Lattice gas on the cubic lattice of linked octahedra, with V₁, V₂ and V₄

The infinite cubic lattice of linked octahedra consists of the integer points (x, y, z) with exactly two coordinates divisible by 3, with metric R² = x² + y² + z². Each site has an occupation n = 0 or 1, and H = Σ V nᵢnⱼ, counting each pair once, with couplings labelled by symmetry class.

class | R² | example | pairs per site
1 | 1 | (1,0,0) to (2,0,0) | 1/2
2 | 2 | (1,0,0) to (0,1,0) | 2
4 | 5 | (2,0,0) to (0,1,0) | 4

Bound the least energy per site E₀ at each density θ from 0 to 1/2, for (V₁, V₂, V₄) = (−5, 3, 1), (5, 4, 1) and (6, 2, 1).

With spatial averages θ = ⟨n⟩ and P = ⟨nᵢnⱼ⟩, the energy per site is E = (1/2)V₁P₁ + 2V₂P₂ + 4V₄P₄. An inequality that holds in every state of a small cluster can be averaged over all the cluster's symmetry images. That makes it a linear constraint on these moments in any configuration, periodic or not. Below, a, b, c, … are the values on a cluster's sites, in order, and brackets give the classes of their pairs. Coexisting domains of two structures attain the chord between their points (θ, E). Kanamori's method proves a chord to be E₀ by writing E minus the chord as a sum of nonnegative terms.

For (−5, 3, 1), E = −(5/2)P₁ + 6P₂ + 4P₄. A search of periodic cells suggests these structures, with moments (θ, P₁, P₂, P₄):
I: the empty lattice; (0, 0, 0, 0); E = 0
II: particles only where z ≡ 1, 2 mod 3 (6-site cell, space group P4/mmm); (1/3, 1/3, 0, 0); E = −5/6
III: vacancies only where z ≡ 1, 2 mod 3 (6-site cell, space group P4/mmm); (2/3, 2/3, 1/3, 1/3); E = 5/3

On the pair a (1,0,0), b (2,0,0) [in class 1], L₁ = ⟨b(1−a)⟩ = θ − P₁ ≥ 0.
Chord I–II is exact, as E + (5/2)θ = (5/2)L₁ + 6P₂ + 4P₄ ≥ 0.
On the triangle a (2,0,0), b (0,1,0), c (0,0,1) [bc in class 2; ab, ac in 4], the integer N = a+b+c has ⟨N⟩ = 3θ and ⟨N²⟩ = 3θ + 2P₂ + 4P₄, so (N−1)(N−2) ≥ 0 gives L₂ = 1 − 3θ + P₂ + 2P₄ ≥ 0.
On (1,0,0), (0,1,0), (0,0,1) [all pairs in class 2], (a+b+c−1)(a+b+c−2) ≥ 0 gives L₃ = 1 − 3θ + 3P₂ ≥ 0.
Chord II–III is exact, as E − ((15/2)θ − 10/3) = (5/2)L₁ + 2L₂ + (4/3)L₃ ≥ 0.

So at chemical potential μ the ground state has θ = 1/3 for −5/2 < μ < 15/2. A linear program at fixed θ also bounds E₀, starting from the range that the one-site moment leaves each term alone (Fréchet's inequalities). At the θ of II these already give E₀ ≥ −5/6, which it attains. The L add nothing there.

For (5, 4, 1), E = (5/2)P₁ + 8P₂ + 4P₄. The candidates are:
I: θ = 0, E = 0
IV: particles only at (0,0,−1), (3,1,0), (1,3,0), (0,0,1), (2,0,3), (0,2,3), with periods (3,3,3), (3,−3,3), (−3,3,3) (24-site cell, space group Im-3m); (1/4, 0, 0, 0); E = 0
V: particles only at (0,0,−1), (2,0,0), (0,0,1), (1,0,3), with periods (3,3,0), (3,0,3), (0,3,3) (12-site cell, space group I4/mcm); (1/3, 0, 0, 1/6); E = 2/3
VI: particles only at (0,0,−1), (2,0,0), (4,0,0), (3,1,0), (0,2,0), (2,3,0), (0,4,0), (0,0,1), (1,0,3), (0,2,3), with periods (3,3,3), (3,−3,3), (−3,3,3) (24-site cell, space group Immm); (5/12, 0, 1/12, 5/24); E = 3/2
VII: particles only where y + z ≡ 0 mod 2 (12-site cell, space group P4/mmm); (1/2, 1/6, 1/6, 1/6); E = 29/12

Chord I–IV is exact, as E = (5/2)P₁ + 8P₂ + 4P₄ ≥ 0.
On the tetrahedron a (1,0,0), b (2,0,0), c (0,1,0), d (0,0,1) [ab in 1; ac, ad, cd in 2; bc, bd in 4], N = a+b+c+d has ⟨N⟩ = 4θ and ⟨N²⟩ = 4θ + 2P₁ + 6P₂ + 4P₄, so (N−1)(N−2) ≥ 0 gives L₄ = 1 − 4θ + P₁ + 3P₂ + 2P₄ ≥ 0.
Chord IV–V is exact, as E − (8θ − 2) = 2L₄ + (1/2)P₁ + 2P₂ ≥ 0.
Chord V–VI is exact, as E − (10θ − 8/3) = (2/3)L₃ + 2L₄ + (1/2)P₁ ≥ 0.
On (1,0,0), (2,0,0), (0,1,0) [ab in 1; ac in 2; bc in 4], (a+b+c−1)(a+b+c−2) ≥ 0 gives L₅ = 1 − 3θ + P₁ + P₂ + P₄ ≥ 0.
Chord VI–VII is not proved: E − (11θ − 28/9) = (7/9)L₃ + (5/3)L₄ + (2/3)L₅ + (1/6)P₁ ≥ 0 falls 1/36 short, at moments (4/9, 0, 1/9, 2/9) for which no structure was found.
So θ = 1/4 for 0 < μ < 8 and θ = 1/3 for 8 < μ < 10. This leaves out the structures next to an unproved chord. At θ = 1/2 the linear program's bound, with Fréchet's inequalities always kept, drops from 29/12 to 2 without L₃ and 7/3 without L₅. No other single L matters there.

For (6, 2, 1), E = 3P₁ + 4P₂ + 4P₄. The candidates are:
I: θ = 0, E = 0
IV: θ = 1/4, E = 0
VIII: particles only where 2x + 3y + 3z ≡ 0, 4 mod 6 (12-site cell, space group P4mm); (5/12, 0, 1/6, 1/12); E = 1
VII: θ = 1/2, E = 11/6

Chord I–IV is exact, as E = 3P₁ + 4P₂ + 4P₄ ≥ 0.
On a (1,0,0), b (2,0,0), c (0,1,0), d (3,1,0), e (0,2,0), f (3,2,0), g (1,3,0), k (2,3,0), add these lines, whose means follow the arrows:
  −(a + b + c + d + e + f + g + k) → −8θ
  ab + ce + df + gk → 4P₁
  ac + bd + eg + fk → 4P₂
  ad + ae + bc + bf + cg + dk + ek + fg → 8P₄
Over 2⁸ states the least sum is −2, so L₆ = 1 − 4θ + 2P₁ + 2P₂ + 4P₄ ≥ 0.
Chord IV–VIII is exact, as E − (6θ − 3/2) = L₄ + (1/2)L₆ + P₁ ≥ 0.
On (2,0,0), (0,1,0), (2,3,0) [ab in 4; bc in a further class 5, with R² = 8; ac in a further class 6, with R² = 9], (a+b−c)(a+b−c−1) ≥ 0 gives θ + P₄ − P₅ − P₆ ≥ 0. On a (1,0,0), b (2,0,0), c (0,1,0), d (3,1,0) [ab in 1; ac, bd in 2; ad, bc in 4; cd in 6], N = a+b+c+d has ⟨N⟩ = 4θ and ⟨N²⟩ = 4θ + 2P₁ + 4P₂ + 4P₄ + 2P₆, so (N−1)(N−2) ≥ 0 gives 1 − 4θ + P₁ + 2P₂ + 2P₄ + P₆ ≥ 0. On a (1,0,0), b (2,0,0), c (0,1,0), d (0,2,0), e (0,0,1) [ab, cd in 1; ac, ae, ce in 2; ad, bc, be, de in 4; bd in 5], N = a+b+c+d+e has ⟨N⟩ = 5θ and ⟨N²⟩ = 5θ + 4P₁ + 6P₂ + 8P₄ + 2P₅, so (N−2)(N−3) ≥ 0 gives 3 − 10θ + 2P₁ + 3P₂ + 4P₄ + P₅ ≥ 0. Adding these three cancels P₅ and P₆ and leaves L₇ = 4 − 13θ + 3P₁ + 5P₂ + 7P₄ ≥ 0.
Chord VIII–VII is exact, as E − (10θ − 19/6) = (1/3)L₄ + (13/6)L₅ + (1/6)L₇ ≥ 0.
So θ = 1/4 for 0 < μ < 6 and θ = 5/12 for 6 < μ < 10. At θ = 1/2 the linear program's bound drops from 11/6 to 18/11 without L₅. No other single L matters there.

The searches whose results were kept took 0.4 s.